The second electron miniband of a nonpolar ZnO/MgZnO superlattice with five layers in 8.4 nm

At zero in-plane momentum, an electron's envelope u(z) has H = −(d/dz) p (d/dz) + V, with p = (38.1/m) meV nm² for a relative mass m. These model layers repeat without end:

layer | material | d (nm) | V (meV) | m
1 | Mg0.3Zn0.7O | 1.2 | 420 | 0.3
2 | ZnO | 2.5 | 0 | 0.24
3 | Mg0.3Zn0.7O | 1.2 | 420 | 0.3
4 | ZnO | 3 | 0 | 0.24
5 | Mg0.1Zn0.9O | 0.5 | 140 | 0.26

Enclose miniband 2 for all Bloch vectors, in meV.

All bounds are rounded outwards (lower ones down, upper ones up). Widths, gaps and percentages come from the printed bounds.

A free (Neumann) cut lets u jump, so it can only lower the levels. A hard (Dirichlet) one forces u = 0, and can only raise them. Neither leaves any dependence on the Bloch vector. Cutting all five interfaces leaves boxes with levels V + p(jπ/d)², from j = 0 if free and j = 1 if hard. Here p ≈ 127.0, 158.75, 127.0, 158.75, 146.54 and pπ²/d² ≈ 870.4, 250.7, 870.4, 174.1, 5785. Rounded outwards, the free levels start 0, 0, 140 and the hard ones 175, 251, 697.

Cutting through the middles of layers 1 and 3 leaves two wells.

between layers | lowest free levels ≥ | lowest hard levels ≤
1 and 3 | 86.3, 326.7 | 121.5, 487.2
3 and 1 | 64.8, 243.3 | 80.5, 318.0

Sorted, these put miniband 2 in [86.3, 121.5] and miniband 3 above 243.3, which proves a gap between them.

Each level is certified by a count. A layer's solution with end values u and w gives ⟨H − E⟩ = a(u² + w²) − 2buw, where q = √(|E − V|/p), a = pq cot qd and b = pq/sin qd (hyperbolic if E < V). Adding these forms gives an exact Schur complement, a cyclic matrix in which neighbouring interfaces couple by −b (the last by +b if u is antiperiodic). So the levels below E number Σ ⌊qd/π⌋, over layers with E > V, plus that matrix's negative pivots (Wittrick–Williams).

By Floquet theory the bottom of miniband 2 is the second antiperiodic level. At E = 101.1, with p and q unrounded in the later columns:

layer | E − V | q | qd | a | b
1 | −318.9 | 1.5846 | 1.902 | 210.43 | 61.48
2 | 101.1 | 0.7980 | 1.995 | −57.23 | 139.01
3 | −318.9 | 1.5846 | 1.902 | 210.43 | 61.48
4 | 101.1 | 0.7980 | 2.394 | −136.67 | 186.36
5 | −38.9 | 0.5152 | 0.258 | 299.53 | 289.86

From the interface before layer 1, the diagonal is 509.96, 153.20, 153.20, 73.76, 162.86 and the corner entry 289.86. These rounded entries have pivots 510, 146, 20.7, −109, 5.5, of the same signs as the exact ones, so the count is 0 + 1 = 1 and the bottom is above 101.1.

The top of miniband 2 is the second periodic level. At E = 106.9:

layer | E − V | q | qd | a | b
1 | −313.1 | 1.5701 | 1.884 | 208.835 | 62.034
2 | 106.9 | 0.8206 | 2.052 | −67.937 | 146.921
3 | −313.1 | 1.5701 | 1.884 | 208.835 | 62.034
4 | 106.9 | 0.8206 | 2.462 | −161.163 | 207.229
5 | −33.1 | 0.4753 | 0.238 | 298.573 | 290.337

From the interface before layer 1, the diagonal is 507.408, 140.898, 140.898, 47.672, 137.410 and the corner entry −290.337. These rounded entries have pivots 507, 133, −21.0, 231, −1.9, of the same signs as the exact ones, so the count is 0 + 2 = 2 and the top is below 106.9.

Bisecting on the same count gives the levels for each choice of cut:

cut at | bottom ≥ | top ≤ | excess over the last row's width | time
every interface | 0 | 251 | 4273% | –
every barrier | 86.3 | 121.5 | 513% | 0.3 s
middle of layer 1 only | 95.0 | 112.4 | 203% | 68 ms on average
middle of layer 2 only | 101 | 263 | 2722% | –
middle of layer 3 only | 94.3 | 112.0 | 208% | –
middle of layer 4 only | 77 | 246 | 2844% | –
middle of layer 5 only | 101.13 | 110.15 | 57% | –
no cut | 101.14 | 106.88 | – | 57 ms

The free cut in layer 3 loses about 6.8 at the bottom. Adding γu² just after it and subtracting γu² just before it changes nothing in the uncut crystal, but makes the bound 99.34 at γ = −92, 101.14 at γ = −180 and 86.61 at γ = −370 meV nm. These γ are chosen from the uncut crystal's edge state, as about half, once and twice its p(du/dz)/u ≈ −184 there.

With no cut, the bottom is also at most 101.15 and the top at least 106.87, so the width lies in [5.72, 5.74]. Miniband 1 ends in [72.02, 72.03], so the gap below lies in [29.11, 29.13]. Miniband 3 starts in [262.91, 262.92], so the gap above lies in [156.03, 156.05].